A donor in a flat parabolic dot and a perpendicular magnetic field

The confinement has ω_x = 2 and ω_y = 4, and B = 1 lies along z. In effective atomic units and without spin, H = ½(p + A)² + 2x² + 8y² − 1/r, with A = (−(2/3)y, (1/3)x). Enclose E, the lowest level with odd parity under (x, y) → (−x, −y), in the 2D continuum.

Bounds, including intermediate ones, are rounded outwards (lower ones down, upper ones up), and each ε up to which W ≥ 0 is proved is rounded down. Gaps and percentages come from the printed numbers.

Expanded, H = H₀ − 1/r with H₀ = ½p² + (37/18)x² + (74/9)y² + (1/3)x p_y − (2/3)y p_x. Its normal modes have Ω⁴ − 21Ω² + 64 = 0, or Ω = 1.9233 and 4.1594, with one quantum of 1.9233 for the odd parity. So its spectrum in the sector starts at E₀ ≈ 4.965.

By the diamagnetic inequality, 0.335(p + A)² − 1/r ≥ −2/0.67. The rest of H is at least 2.864, so E ≥ −0.122. Giving 0.135p² to the attraction puts its level n = 3/2 at −(2/9)/0.27. Then H₀ − 0.135p² has Ω⁴ − 15.45Ω² + 33.41 = 0, or Ω = 1.612 and 3.585, with one quantum of 1.612 for the odd parity, so it's at least 4.210. Together, E ≥ 3.386. From above, the trial function r e^(−λr) with n, m = 3/2, −1 has ⟨H⟩ = 0.5λ² − (2/3)λ − 0.5 + (925/36)/λ², and λ = 2.9 gives E ≤ 4.827.

To prove E ≥ ε, show that H − ε has no negative eigenvalue. For a share t of the kinetic energy, write H − ε = [t(p² + λ²)/2 − 1/r] + W. The bracket is diagonal in the Sturmians, which are Coulomb functions with the common exponent λ and ⟨1/r⟩ = 1. Its entries are tλn − 1, with n = radial nodes + |m| + ½, so only the first few are negative. If W ≥ 0, then W ≥ WP(PWP)⁻¹PW for any projector P (Aronszajn), and with P on a few Sturmians that leaves a finite matrix.

Now P takes all Sturmians with n ≤ N. The upper bound is Rayleigh–Ritz's in the same shells, with its own λ, and both are checked in interval arithmetic.
N | functions | λ | t | lower | upper | gap/binding | seconds, given λ
3/2 | 2 | 3.5 | 0.1676 | 3.484 | 4.20 | 0.49 | 0.03
5/2 | 4 | 4.5 | 0.115 | 3.494 | 3.82 | 0.22 | 0.02
7/2 | 8 | 4 | 0.1366 | 3.5058 | 3.603 | 0.067 | 0.03
11/2 | 18 | 4 | 0.1362 | 3.5101 | 3.5179 | 0.0054 | 0.03
15/2 | 32 | 5 | 0.09595 | 3.511163 | 3.51169 | 3.6e-4 | 0.03
21/2 | 60 | 5 | 0.09594 | 3.511208 | 3.5112598 | 3.6e-5 | 0.06
29/2 | 112 | 8 | 0.04199 | 3.51125410 | 3.51125446 | 2.5e-7 | 0.1
With E₀ ≈ 4.964728542, the binding energy obeys 1.45347408 ≤ E₀ − E ≤ 1.45347445, and relative gaps use its lower end. The earlier lower bounds fall short of the best upper one by 250% (diamagnetic inequality) and 8.6% (shared kinetic energy). For a host like GaAs (mass 0.067, permittivity 12.5) the energy unit is 11.7 meV, so this level lies about 17.0 meV below E₀ at 6.75 T.

Keeping only the lowest angular momenta, at N = 21/2 and the same λ, with t searched afresh:
max abs(m) | its weight in ψ at N = 29/2 (uncertified) | lower | upper
1 | 0.9720 | 3.506 | 3.71
3 | 0.0272 | 3.51103 | 3.5209
5 | 7.7e-4 | 3.511183 | 3.51167
7 | 2.2e-5 | 3.511203 | 3.511274

At N = 21/2 and λ = 5, a small t leaves more Sturmians with tλn < 1, and a large t makes W ≥ 0 fail sooner:
t | 1/(tλ) | W ≥ 0 is proved up to ε = | lower
0.01 | 20.0 | 4.813 | none found
0.02 | 10.0 | 4.662 | 3.5033
0.05 | 4.00 | 4.208 | 3.51077
0.09594 | 2.08 | 3.5113 | 3.511208
0.19 | 1.05 | 2.072 | 2.07

The best Ritz function's moments (uncertified), with the first trial's in brackets, are ⟨1/r⟩ ≈ 1.54 (1.93), ⟨x²⟩ ≈ 0.583 (0.297), ⟨y²⟩ ≈ 0.128 (0.297) and ⟨L_z⟩ ≈ −0.483 (−1.00).

Other levels, bounded the same way:
sector | level | lower | upper | level − E ≥ | ≤
even m | 1 | −0.9009 | −0.9007 | −4.4122 | −4.4119

The sector's lowest level of H + gy² is concave in g, and its slope is the mean ⟨y²⟩. So the chords between lower bounds at ±g and E ≤ 3.51125446 enclose that mean.
g | lower at g | lower at −g | mean ≥ | ≤
0.6 | 3.58638906 | 3.43244792 | 0.1252 | 0.1314
0.06 | 3.51892340 | 3.50354820 | 0.12781 | 0.12844
0.006 | 3.51202266 | 3.51048515 | 0.12803 | 0.12822